Onsager's lower bound for Np²⁸⁺

The neptunium ion Np²⁸⁺ has 65 electrons and a fixed nucleus, with H = Σᵢ(−½∇ᵢ² − 93/rᵢ) + W (continuum, nonrelativistic, atomic units), where W sums 1/rᵢⱼ over 2080 pairs. Bound its lowest energy E by replacing W with a one-electron potential.

Bounds are rounded outwards (lower ones down, upper ones up). Gaps and percentages come from the printed numbers.

The Hartree–Fock determinant [Kr] 4d¹⁰ 4f¹⁴ 5s² 5p³ ⁴S° gives E ≤ −26007. Its repulsion, 7847, is a spherical Hartree energy of 8258 less X = 411 for exchange and self-interaction. Dropping W leaves hydrogenic shells with 2, 8, 18, 32 and 5 electrons, so E ≥ −93²(2/2 + 8/8 + 18/18 + 32/32 + 5/50) ≥ −35461.

Smear each electron into a unit cloud ∝ exp(−|x − xᵢ|²/s²). By Newton's theorem two clouds repel by at most 1/rᵢⱼ, and the 65 clouds minus any screening charge σ have positive Coulomb energy, a square that we drop. If σ is a sum of Gaussians with charges q and radii a,

W ≥ Σᵢu(rᵢ) − D,  u(r) = Σq erf(r/√(a² + s²))/r − 1/(√(2π)s),  D = ΣΣqq′/√(π(a² + a′²)).

The electrons are now independent, so E is at least the sum of the 65 lowest levels of −½∇² − 93/r + u, less D. One Gaussian, with q = 55.1, a = 0.17 and s = 0.047, makes u = 55.1 erf(r/√0.031109)/r − 1/(0.047√(2π)) and D = 55.1²/(0.17√(2π)) ≤ 7124.67. Sturm counts bound the levels from below, per electron: 1s² −3981.80, 2s² −754.41, 2p⁶ −749.64, 3s² −210.13, 3p⁶ −202.65, 3d¹⁰ −186.17, 4s² −88.00, 4p⁶ −83.52, 4d¹⁰ −73.95, 4f¹⁴ −57.91, 5s² −52.78, 5p³ −50.74, so E ≥ −19953.26 − 7124.67 ≥ −27078.

Mean radii run from 0.016 to 0.69, so let each electron take, at each r, the allowed s that makes u largest. Each row refits the parameters (the first four rows start from the later ones), and its gap is measured from −26007.

Gaussians in σ | total charge | allowed widths | E ≥ | gap | gap/X | seconds
1 | 55.1 | 0.047 | −27078 | 1071 | 2.61 | 0.5
5 | 64.93 | 0.039 | −26744 | 737 | 1.79 | 0.6
4 | 65 | 0.023, 0.071 | −26517 | 510 | 1.24 | 0.9
5 | 64.9 | 0.019, 0.041, 0.094 | −26459 | 452 | 1.10 | 0.8
1 | 54.2 | all | −26887 | 880 | 2.14 | 0.3
2 | 62.5 | all | −26442 | 435 | 1.06 | 0.5
3 | 64.1 | all | −26407 | 400 | 0.973 | 1
4 | 64.4 | all | −26403 | 396 | 0.964 | 2
5 | 64.8 | all | −26402 | 395 | 0.961 | 2

Of the first row's gap, more Gaussians alone remove 31%, free widths alone 18%, and both 63%.

With the single width 0.039, (q, a) = (4.3, 0.045), (0.83, 0.066), (14.6, 0.096), (29.5, 0.25), (15.7, 0.43) gives D ≤ 7840.10 and, per electron, the lower bounds 1s² −3914.12, 2s² −715.81, 2p⁶ −703.81, 3s² −203.94, 3p⁶ −194.84, 3d¹⁰ −174.35, 4s² −76.42, 4p⁶ −71.87, 4d¹⁰ −62.51, 4f¹⁴ −49.18, 5s² −41.70, 5p³ −39.75, so E ≥ −18903.47 − 7840.10 ≥ −26744.

The last row's (q, a) = (1.7, 0.016), (4.9, 0.042), (13.3, 0.099), (27.6, 0.24), (17.3, 0.43) gives D ≤ 8127.08 (the unrounded sum of self-energies near 72.1, 228, 713, 1266, 278 and cross terms near 209, 254, 220, 77.1, 684, 626, 221, 1595, 588, 1094). At a few radii, with one term for each Gaussian and the smeared electron's self-energy last, adding the terms as rounded:

r | best s | u(r) | screened charge 93 − ru
0.01 | 0.011 | 91 + 125 + 150 + 130 + 45 − 36 = 505 | 88.0
0.03 | 0.017 | 53 + 106 + 145 + 129 + 45 − 23 = 455 | 79.4
0.1 | 0.036 | 17.0 + 48.5 + 109.1 + 121.4 + 44.4 − 11.1 = 329.3 | 60.1
0.3 | 0.085 | 5.7 + 16.3 + 44.3 + 83.2 + 38.5 − 4.7 = 183.3 | 38.0
1 | 0.37 | 1.70 + 4.90 + 13.30 + 27.56 + 17.08 − 1.08 = 63.46 | 29.5

Its lowest levels, beside those of the bare nucleus:

subshell | electrons | −93²/2n² | level ≥ | running sum
1s | 2 | −4325 | −3835.52 | −7671.04
2s | 2 | −1081 | −695.85 | −9062.74
2p | 6 | −1081 | −676.41 | −13121.20
3s | 2 | −481 | −198.78 | −13518.76
3p | 6 | −481 | −188.86 | −14651.92
3d | 10 | −481 | −169.87 | −16350.62
4s | 2 | −270 | −71.48 | −16493.58
4p | 6 | −270 | −66.77 | −16894.20
4d | 10 | −270 | −57.85 | −17472.70
4f | 14 | −270 | −45.41 | −18108.44
5s | 2 | −173 | −34.41 | −18177.26
5p | 3 | −173 | −32.34 | −18274.28

So E ≥ −18274.28 − 8127.08 ≥ −26402, and the gap of 395 is 1.5% of the upper bound's size and 5.0% of the repulsion. Deleting each Gaussian in turn, without refitting, costs 71, 281, 939, 1493 and 297.

Evaluating each step in the determinant splits the gap (uncertified):

source | first row | last row
smearing | 460 | 172
square: clouds about their mean | 288 | 219
square: that mean minus σ | 270 | 1
the rest: orbital relaxation, mesh and rounding | 53 | 3

The hole energy, u minus the potential of σ, stands in for exchange. Per electron:

orbital | ⟨r⟩ | s there | exchange | hole energy | ratio
1s | 0.016 | 0.013 | −32.8 | −49.6 | 1.5
2s | 0.068 | 0.028 | −13.7 | −23.7 | 1.7
2p | 0.057 | 0.025 | −13.6 | −26.4 | 1.9
3s | 0.17 | 0.053 | −7.08 | −12.8 | 1.8
3p | 0.16 | 0.051 | −6.95 | −13.5 | 1.9
3d | 0.14 | 0.046 | −6.80 | −14.3 | 2.1
4s | 0.36 | 0.10 | −3.83 | −6.90 | 1.8
4p | 0.36 | 0.10 | −3.66 | −7.01 | 1.9
4d | 0.35 | 0.098 | −3.38 | −7.04 | 2.1
4f | 0.33 | 0.093 | −3.02 | −6.99 | 2.3
5s | 0.68 | 0.22 | −1.32 | −3.28 | 2.5
5p | 0.69 | 0.23 | −1.34 | −3.23 | 2.4

Summed over the determinant's electrons, hole energies overshoot exchange by 34, 97, 126, 118 and 9.6 in shells n = 1, 2, 3, 4 and 5. The gap is 13 times the 5p orbital's binding energy, 31.4, far too coarse for ionization energies.